A moment hierarchy for Mn₁₀Cu₂ as a pentagonal trapezohedron

Sites 1…10 are Mn²⁺ (s = 5/2); sites 11, 12 are Cu²⁺ (s = 1/2). H = Σ J Sᵢ·Sⱼ over 20 bonds (model values, cm⁻¹):
J = 30 on 1–11, 2–12, 3–11, 4–12, 5–11, 6–12, 7–11, 8–12, 9–11, 10–12
J = 6 on 1–2, 1–10, 2–3, 3–4, 4–5, 5–6, 6–7, 7–8, 8–9, 9–10
It has 2.4×10⁸ states and 20 site symmetries. Enclose its ground-state energy E₀.

Bounds are rounded outwards (lower ones down, upper ones up). Gaps and percentages come from the printed bounds.

Luttinger–Tisza. As a matrix, J + diag(μ) ⪰ 0 for μ = 20.8 on {1…10} and 512.3 on {11,12}. Then H + ½Σ μSᵢ² is a sum of squares, and E₀ ≥ −½Σ μ s(s+1) = −½(10×20.8×8.75 + 2×512.3×0.75) ≥ −1294.23. With s² instead, unentangled states have ⟨H⟩ ≥ −778.08.

Or split H into solvable pieces and their symmetry images, and add up the minima. S(A) sums the spins on the sites A:
  27 S₁₁·S(1,3,5,7,9) ≥ −27×(1/2)×(25/2 + 1) = −182.25; likewise S₁₂·S(2,4,6,8,10)
  3 S₁·S(2,10,11) ≥ −3×(5/2)×(11/2 + 1) = −48.75 [10 images]
Pairs in several pieces get their full J: 2×3 = 6 on 1–2; 27 + 3 = 30 on 1–11 (and pairs equivalent by symmetry). So E₀ ≥ −2×182.25 − 10×48.75 = −852. Luttinger–Tisza's optimum would make 27 S₁₁·S(1,3,5,7,9) ≈ −346, below its minimum.

From above, couple spins of sizes a and b to c (a ⊗ b → c), step by step. In a coupled state Sᵢ acts as gᵢS(A) (projection theorem), with g = 1 at first. Joining A to B adds the energy K times the product S(A)·S(B), where K = Σ J gᵢgⱼ over the bonds between them:
  Align S(1,3,5,7,9) to 25/2: g = 1/5.
  Align S(2,4,6,8,10) to 25/2: g = 1/5.
  S(1,3,5,7,9) with S₁₁, 25/2 ⊗ 1/2 → 12: product (156 − 168.75 − 0.75)/2 = −6.75, K = 5×30×(1/5) = 30, energy −202.5; g scales by (168.75 − 6.75)/156 = 27/26 and −1/26.
  S(1,3,5,7,9,11) with S₁₂, 12 ⊗ 1/2 → 25/2: product (168.75 − 156 − 0.75)/2 = 6, K = 0, energy 0; g scales by (156 + 6)/168.75 = 24/25 and 1/25.
  S(1,3,5,7,9,11,12) with S(2,4,6,8,10), 25/2 ⊗ 25/2 → 0: product (0 − 168.75 − 168.75)/2 = −168.75, K = 10×6×(324/1625)×(1/5) + 5×30×(1/25)×(1/5) = 5838/1625, energy −78813/130.
So E₀ ≤ −202.5 − 78813/130 = −52569/65, with S = 0.

Matrix-product states of spin 0 keeping 10, 30, 100 and 300 multiplets (9 s) certify E₀ ≤ −824.57, −826.01, −826.101 and −826.101. From below, minimize ⟨H⟩ over moments that obey ⟨O†O⟩ ≥ 0 for O in a growing span of operators, and two commutator conditions that any ground state meets. Quadratics are Sᵢ·Sⱼ, Sᵢ×Sⱼ and the symmetric traceless tensors SᵢᵃSⱼᵇ (also with i = j). Gaps are relative to the best trial energy, −826.101:
  the identity and the 12 spins, which is Luttinger–Tisza with the best μ (8 moments, <0.1 s): E₀ ≥ −1293.53, gap 57%
  + quadratics on the 20 bonds (56 moments, <0.1 s): E₀ ≥ −835.54, gap 1.1%
  + quadratics on 50 pairs within distance 2 (138 moments, 0.2 s): E₀ ≥ −827.06, gap 0.12%
  + quadratics on all 66 pairs (143 moments, 0.2 s): no gain at this precision
  + ⟨[H, Sᵢ·Sⱼ×Sₖ]⟩ = 0 (143 moments, 0.2 s): E₀ ≥ −826.78, gap 0.082%
  + ⟨[O†, [H, O]]⟩ ≥ 0 (143 moments, 0.7 s): E₀ ≥ −826.69, gap 0.071%
  + Sᵢ(Sⱼ·Sₖ) and Sᵢ·Sⱼ×Sₖ on connected sites (721 moments, 2 s): E₀ ≥ −826.129, gap 0.0034%
So −68.8441 ≤ E₀/12 ≤ −68.8417. Entanglement gains at least −778.08 + 826.101 = 48.021 cm⁻¹, and the enclosure's width, 0.028, is 0.058% of that.

The quadratics gain 466.47 in reaching −827.06. That bound falls to −829.26 (under 1% of the gain lost) without Sᵢ·Sⱼ, falls to −829.26 (under 1% of the gain lost) without Sᵢ×Sⱼ and barely changes without the tensors.

Uncertified mean ⟨Sᵢ·Sⱼ⟩ in the last relaxation (trial state in brackets), for 65 of the 66 pairs:
  distance 1: −7.13 (−7.13) on 10 pairs like 1–2, −1.33 (−1.33) on 10 pairs like 1–11
  distance 2: 6.07 (6.07) on 10 pairs like 1–3, 5.88 (5.88) on 10 pairs like 1–5, 1.22 (1.22) on 10 pairs like 1–12
  distance 3: −6.12 (−6.12) on 10 pairs like 1–4, −6.05 (−6.06) on 5 pairs like 1–6
The pieces' gap of 3.1% arises as the trial state's unrounded correlations give 27 S₁₁·S(1,3,5,7,9) ≈ −179.3 against −182.25 and 3 S₁·S(2,10,11) ≈ −46.8 against −48.75.

With ⟨H⟩ at most the trial energy, quadratics and commutators certify that in any ground state ⟨Sᵢ·Sⱼ⟩, averaged over the 10 pairs like 1–11, is in [−1.33, −1.32], below the unentangled limit −1.25. Likewise S(S+1) ≤ 0.5, so the total spin is 0. As no loop is frustrated, Lieb–Mattis agrees.